Casimir bounds for Cu₈ as an 8-site fragment of the triangular lattice

All 8 sites are Cu²⁺ (s = 1/2). H = Σ J Sᵢ·Sⱼ over 12 bonds (model values, cm⁻¹):
J = 100 on 3–6, 6–7
J = 40 on 1–3, 1–4, 3–7, 4–7, 5–6, 5–8, 6–8
J = 10 on 1–2, 2–4, 3–4
Bound E₀, the lowest of its 256 energies, by splitting H into solvable pieces.

Bounds are rounded outwards (lower ones down, upper ones up). Gaps, the slack and its shares come from the printed numbers.

If H is a sum of pieces, E₀ is at least the sum of their lowest eigenvalues. S(A) sums the spins on the sites A, so S(A)² = Σ s(s+1) + 2Σ Sᵢ·Sⱼ. Two such spins of sizes a and b, coupled to c (written a ⊗ b → c), have S(A)·S(B) = [c(c+1) − a(a+1) − b(b+1)]/2. Images are under (5 8).

Minimizing each bond, E₀ ≥ −3×10×(1/2)×(1/2 + 1) − 7×40×(1/2)×(1/2 + 1) − 2×100×(1/2)×(1/2 + 1) = −382.5. That would need S₃·S(1,4,6,7) = −4×0.75 = −3, below its minimum −1.5.

A star is a site with some of its neighbours. A linear program shares the couplings among stars:
  10 S₄·S(1,2,3,7) ≥ −10×(1/2)×(2 + 1) = −15
  10 S₁·S(2,3,4) ≥ −10×(1/2)×(3/2 + 1) = −12.5
  20 S₃·S(1,6,7) ≥ −20×(1/2)×(3/2 + 1) = −25
  40 S₆·S(3,5,7) ≥ −40×(1/2)×(3/2 + 1) = −50; likewise S₆·S(3,7,8)
  20 S₇·S(3,4,6) ≥ −20×(1/2)×(3/2 + 1) = −25
  10 S₁·S(3,4) ≥ −10×(1/2)×(1 + 1) = −10
  10 S₄·S(1,7) ≥ −10×(1/2)×(1 + 1) = −10
  40 S₅·S₈ ≥ −40×(1/2)×(1/2 + 1) = −30
Pairs in several pieces get their full J: 20 + 2×10 = 40 on 1–3, 4–7; 4×10 = 40 on 1–4; 2×40 + 20 = 100 on 3–6, 6–7; 2×20 = 40 on 3–7 (and pairs equivalent by symmetry). So E₀ ≥ −15 − 12.5 − 25 − 2×50 − 25 − 10 − 10 − 30 = −227.5. No weights do better: ⟨Sᵢ·Sⱼ⟩ = −0.25 on 1–2, 2–4, 3–4, 3–7, 5–6, 6–8; −0.5 on 1–3, 1–4, 3–6, 4–7, 6–7; −0.75 on 5–8 obeys all such inequalities at this energy. But it makes S(1,3,4)² = 2.25 + 2×(−2×0.5 − 0.25) = −0.25, below its minimum 0.75.

Adding triangles:
  5 S₁·S(3,4) ≥ −5×(1/2)×(1 + 1) = −5
  5 S(1,2,4)² ≥ 5×(1/2)×(3/2) = 3.75
  5 S(1,3,4)² ≥ 5×(1/2)×(3/2) = 3.75
  25 S₃·S(1,6) ≥ −25×(1/2)×(1 + 1) = −25
  20 S(3,6,7)² ≥ 20×(1/2)×(3/2) = 15
  15 S₄·S(1,7) ≥ −15×(1/2)×(1 + 1) = −15
  20 S(5,6,8)² ≥ 20×(1/2)×(3/2) = 15
  35 S₆·S(3,7) ≥ −35×(1/2)×(1 + 1) = −35
  25 S₇·S(4,6) ≥ −25×(1/2)×(1 + 1) = −25
Pairs in several pieces get their full J: 25 + 10 + 5 = 40 on 1–3; 15 + 2×10 + 5 = 40 on 1–4; 40 + 35 + 25 = 100 on 3–6, 6–7; 25 + 15 = 40 on 4–7. Subtract the squares' s(s+1) terms, 150×0.75 = 112.5. So E₀ ≥ −5 + 3.75 + 3.75 − 25 + 15 − 15 + 15 − 35 − 25 − 112.5 = −180. Bicliques such as S(1,4)·S(2,3) gain nothing.

S(A)², S(B)² and S(A)·S(B) commute, so mixed pieces are solvable too, bonded or not:
  10 S(1,4)·S(2,3,7) + 12.5 S(1,4)² is least at 1 ⊗ 3/2 → 1/2: 10×(−2.5) + 12.5×2 = 0
  30 S(1,7)·S(3,6) − 5 S(1,7)² + 30 S(3,6)² is least at 1 ⊗ 1 → 0: 30×(−2) − 5×2 + 30×2 = −10
  30 S(3,4)·S(6,7) + 30 S(6,7)² is least at 1 ⊗ 1 → 0: 30×(−2) + 30×2 = 0
  5 S(3,6,7)² ≥ 5×(1/2)×(3/2) = 3.75
  20 S(5,6,8)² ≥ 20×(1/2)×(3/2) = 15
  −30 S₆·S(1,4) + 7.5 S(1,4)² is least at 1/2 ⊗ 1 → 3/2: −30×0.5 + 7.5×2 = 0
  −30 S₃·S₇ ≥ −30×(1/2)×(1/2) = −7.5
Pairs in several pieces get their full J: 30 + 10 = 40 on 1–3, 4–7; 25 + 15 = 40 on 1–4; 30 − 30 = 0 on 1–6, 4–6; 10 − 10 = 0 on 1–7; 60 + 30 + 10 = 100 on 3–6, 6–7; 2×30 + 10 − 30 = 40 on 3–7. Subtract the squares' s(s+1) terms, 225×0.75 = 168.75. So E₀ ≥ −10 + 3.75 + 15 − 7.5 − 168.75 = −167.5.

Any state's mean energy bounds E₀ from above. A collinear state with 2, 3, 5, 7 down frustrates 1–4, 3–7, 6–8 and gives −2×25 − 4×10 − 3×2.5 + 3×10 = −67.5. In a coupled state Sᵢ acts as gᵢS(A) (projection theorem), with g = 1 at first. Joining A to B adds the energy K times the product S(A)·S(B), where K = Σ J gᵢgⱼ over the bonds between them:
  Align S(3,7) to 1: g = 1/2, inner bonds 40×0.25 = 10.
  Align S(4,6) to 1: g = 1/2.
  S₅ with S₈, 1/2 ⊗ 1/2 → 0: product (0 − 0.75 − 0.75)/2 = −0.75, K = 40, energy −30.
  S₁ with S₂, 1/2 ⊗ 1/2 → 0: product (0 − 0.75 − 0.75)/2 = −0.75, K = 10, energy −7.5.
  S(3,7) with S(4,6), 1 ⊗ 1 → 0: product (0 − 2 − 2)/2 = −2, K = 10×(1/2)×(1/2) + 2×100×(1/2)×(1/2) + 40×(1/2)×(1/2) = 62.5, energy −125.
So E₀ ≤ 10 − 30 − 7.5 − 125 = −152.5, with S = 0.

method | certified E₀ | relative gap to −157.55
12 bonds | ≥ −382.50 | 143%
+ 44 stars | ≥ −227.50 | 44%
+ 5 triangles | ≥ −180.00 | 14%
+ 3 bicliques | ≥ −180.00 | 14%
7 pieces as above | ≥ −167.50 | 6.3%
best mixed pieces found (0.1 s) | ≥ −165.84 | 5.3%
SDP, ⟨O†O⟩ ≥ 0 for O linear in the spins (22 moments, <0.1 s) | ≥ −234.92 | 49%
SDP, O quadratic (157 moments, <0.1 s) | ≥ −158.78 | 0.78%
collinear | ≤ −67.50 | 57%
coupled | ≤ −152.50 | 3.2%
diagonalization (blocks ≤ 28, <0.1 s) | −157.56 to −157.55 | 0

Uncertified ⟨Sᵢ·Sⱼ⟩, averaged over images, in the ground state (coupled state in brackets): −0.701 (−0.750) on 1–2, −0.184 (0.000) on 1–3, 0.001 (0.000) on 1–4, −0.039 (0.000) on 2–4, −0.303 (−0.500) on 3–4, −0.594 (−0.500) on 3–6, 0.182 (0.250) on 3–7, −0.627 (−0.500) on 4–7, 0.000 (0.000) on 5–6, −0.750 (−0.750) on 5–8, −0.326 (−0.500) on 6–7. The last split's slack, −157.55 + 167.5 = 9.95, divides among its pieces by how far their means in that state (from unrounded correlations) exceed their minima:
piece | mean | minimum | share with images
30 S(1,7)·S(3,6) − 5 S(1,7)² + 30 S(3,6)² | −5.67 | −10 | 44%
−30 S₃·S₇ | −5.46 | −7.5 | 21%
−30 S₆·S(1,4) + 7.5 S(1,4)² | 2.0 | 0 | 20%
30 S(3,4)·S(6,7) + 30 S(6,7)² | 0.82 | 0 | 8%
10 S(1,4)·S(2,3,7) + 12.5 S(1,4)² | 0.66 | 0 | 7%
5 S(3,6,7)² | 3.87 | 3.75 | 1%
20 S(5,6,8)² | 15 | 15 | 0%
Rounding makes the shares total 101%.

Diagonalization finds S = 0 for the ground state. It puts other total spins, led by 1, above −153.43, so at least 4.12 cm⁻¹ higher.